Four protons and four neutrons in the 0f7/2 shell with a delta force: bounds on the lowest I = 14, T = 0 level

Four protons and four neutrons occupy one j = 7/2 orbit, a finite basis of 16 states, as in the simplest model of ⁴⁸Cr on a ⁴⁰Ca core. In MeV,
H = −2 n₀ − 0.52 n₁ − 0.48 n₂ − 0.25 n₃ − 0.23 n₄ − 0.23 n₅ − 0.12 n₆ − 0.41 n₇,
where n_J counts the pairs of angular momentum J = 0, …, 7 (isospin 1 for even J, 0 for odd). The pair energies are those of an attractive contact force whose spin-triplet strength is 0.5 times its singlet strength, scaled and rounded. Bound E, the lowest of the two levels with total spin I = 14 and isospin T = 0.

Bounds are rounded outwards (lower ones down, upper ones up), and the certificate's collected terms down. Gaps and percentages come from the printed numbers.

⟨H⟩ depends only on the mean n_J ≥ 0, so minimizing it under any conditions that every state obeys bounds E from below. There are 8·7/2 = 28 pairs, so E ≥ 28·(−2) = −56. Written as a sum over pairs, T² fixes Y = n₀ + n₂ + n₄ + n₆ at T(T + 1)/2 + 3·8·6/8 = 18. Likewise I² fixes X = 2 n₁ + 6 n₂ + 12 n₃ + 20 n₄ + 30 n₅ + 42 n₆ + 56 n₇ at I(I + 1) + 8·6·j(j + 1) = 210 + 756 = 966. These sum rules give −21.93, at n₀ = 25/3, n₆ = 29/3 and n₇ = 10.

The square of the rank-k multipole operator (k = 2, …, 7) can't be negative. Recoupled into pairs, it is G_k = 8 + 2 Σ R_k(J) n_J ≥ 0, with R_k(J) = −8(−1)^J{7/2 7/2 J; 7/2 7/2 k} (a 6j symbol). The isovector one (k ≥ 1) is G′_k = 24 + 2 (Σ_(J even) − 3 Σ_(J odd)) R_k(J) n_J ≥ 0. The SO(5) quasi-spin Casimir gives n₀ = [(8 − v)(14 − v)/4 + t(t + 1)]/8 at seniority v and reduced isospin t. State counting allows (v, t) = (6, 1) and (8, 0), with n₀ = 3/4 and 0, so n₀ ≤ 3/4.

Of these 14 inequalities the minimum violates six. Each step imposes the violated one that raises the bound most. Only the closest runners-up are named, and bounds come from the unrounded minima.
1. Imposing n₀ ≤ 3/4 gives E ≥ −10.86, at n₀ = 3/4, n₂ = 637/72, n₆ = 605/72 and n₇ = 10. In its place, G′₃ (which was −15) would give −16.36, G′₁ (which was −33) would give −16.40 and G₃ (which was −14) would give −16.72.
2. G′₁ = 24 − (126 n₀ − 354 n₁ + 102 n₂ − 234 n₃ + 46 n₄ − 18 n₅ − 42 n₆ + 294 n₇)/63 is −296/9 there. Imposing G′₁ ≥ 0 gives E ≥ −9.83, at n₀ = 3/4, n₁ ≈ 2.40, n₂ = 21/4, n₆ = 12 and n₇ ≈ 7.60. In its place, G₇ (which was −1.8) would give −10.60 and G₄ (which was −0.59) would give −10.79.
3. G₃ = 8 − (462 n₀ + 286 n₁ + 22 n₂ − 186 n₃ − 202 n₄ + 6 n₅ + 238 n₆ − 98 n₇)/231 is −6.11 there. Imposing G₃ ≥ 0 gives E ≥ −9.32, at n₀ = 3/4, n₁ ≈ 2.40, n₂ ≈ 2.45, n₄ ≈ 4.58, n₆ ≈ 10.22 and n₇ ≈ 7.60. In its place, G′₂ (which was −11) would give −9.47.
4. G′₂ = 24 + (210 n₀ − 510 n₁ + 98 n₂ − 30 n₃ − 70 n₄ + 330 n₅ − 70 n₆ − 294 n₇)/105 is −15.0 there. Imposing G′₂ ≥ 0 gives E ≥ −9.03, at n₀ = 3/4, n₁ = 7/44, n₂ = 51/11, n₃ ≈ 2.75, n₄ ≈ 1.00, n₆ ≈ 11.61 and n₇ ≈ 7.09.
5. G₄ = 8 + (1386 n₀ + 506 n₁ − 462 n₂ − 606 n₃ + 154 n₄ + 618 n₅ − 462 n₆ + 98 n₇)/693 is −2.39 there. Imposing G₄ ≥ 0 gives E ≥ −8.99, at n₀ = 3/4, n₁ = 7/13, n₂ ≈ 4.07, n₃ ≈ 1.90, n₄ ≈ 1.94, n₅ ≈ 0.642, n₆ ≈ 11.25 and n₇ ≈ 6.92. In its place, G′₃ (which was −4.1) would give −9.00.
Now all 14 hold. For a certificate, subtract the conditions with rounded multipliers, collect terms, and give all 28 pairs the lowest coefficient:
H ≥ H − 1.34 (3/4 − n₀) − 0.0601 G′₁ − 0.09146 G₃ − 0.02782 G′₂ − 0.01717 G₄ − 0.1942 (Y − 18) − 0.009796 (X − 966)
≥ 8.9744 − 0.6411 n₀ − 0.6415 n₁ − 0.6415 n₂ − 0.6415 n₃ − 0.6415 n₄ − 0.6415 n₅ − 0.6415 n₆ − 0.6415 n₇
≥ 8.9744 − 28·0.6415 ≥ −8.99.
Leaving out one group at a time, the linear program falls to −10.64 without seniority, to −10.58 without the G′_k, to −9.47 without the odd-rank G_k and to −9.00 without the even-rank G_k.

Trial states in this sector bound E from above. The best I = 14, T = 0 vector in 5 determinants (6 ms), with n_J ≈ 0.75, 0.54, 1.96, 1.11, 4.76, 2.50, 10.52, 5.85, gives E ≤ −8.331. (A state of greatest G₂ does as well, to two decimals.) The best vector's excess of 0.659 MeV over −8.99 comes from the certificate's terms (multiplier times value in the unrounded state), led by 0.09146·2.29 for G₃ (32%), 0.0601·3.43 for G′₁ (31%), 0.02782·5.71 for G′₂ (24%) and 0.01717·4.71 for G₄ (12%). The other 1% is rounding.

For O of the form a†a†a† (T1) or a†a†a (T2), the three-body terms of O†O + OO† ≥ 0 cancel, which leaves 37 matrix conditions on the n_J, of size ≤ 8. Step 5 violates 19, above all T2 at rank 3/2 and isospin 1/2. That one implies 68 n₀ − 7 n₁ + 9 n₂ − 30 n₃ + 47 n₄ + 161 n₅ − 40 n₆ − 25 n₇ ≥ 0, where step 5 has −402, and this cut alone gives −8.90. With all 37, a minimum (uncertified) has n_J ≈ 0.75, 0.57, 1.99, 1.10, 4.75, 2.44, 10.51, 5.90.
conditions | E ≥ | gap | time
sum rules | −21.93 | 723% | <1 ms
linear program | −8.99 | 35% | 2 ms
+ T1 | −8.62 | 15% | 20 ms
+ T2 | −8.356 | 1.3% | 50 ms
Gaps to the upper bound are shares of the 1.88 MeV spread of the pair energies. So −8.356 ≤ E ≤ −8.331 MeV, with the lower bound from the T2 row, whose own certificate isn't printed.

Nearby spins have these numbers of levels, two lower bounds and upper bound.
I | levels | linear program | + T1, T2 | E ≤
8 | 14 | −11.95 | −11.37 | −10.60
9 | 8 | −10.82 | −10.17 | −9.52
10 | 9 | −10.63 | −9.99 | −9.48
11 | 4 | −9.76 | −9.09 | −8.72
12 | 5 | −10.18 | −9.56 | −9.36
13 | 2 | −9.27 | −8.64 | −8.03
14 | 2 | −8.99 | −8.36 | −8.33
16 | 1 | −7.38 | −6.70 | −6.69
A further trial vector, of unrestricted spin, puts the lowest T = 0 level at or below −13.67. Run on all 16 possible spins, listed or not, the linear program proves that it has I = 0, the least bound among the rest being −13.23 at I = 2.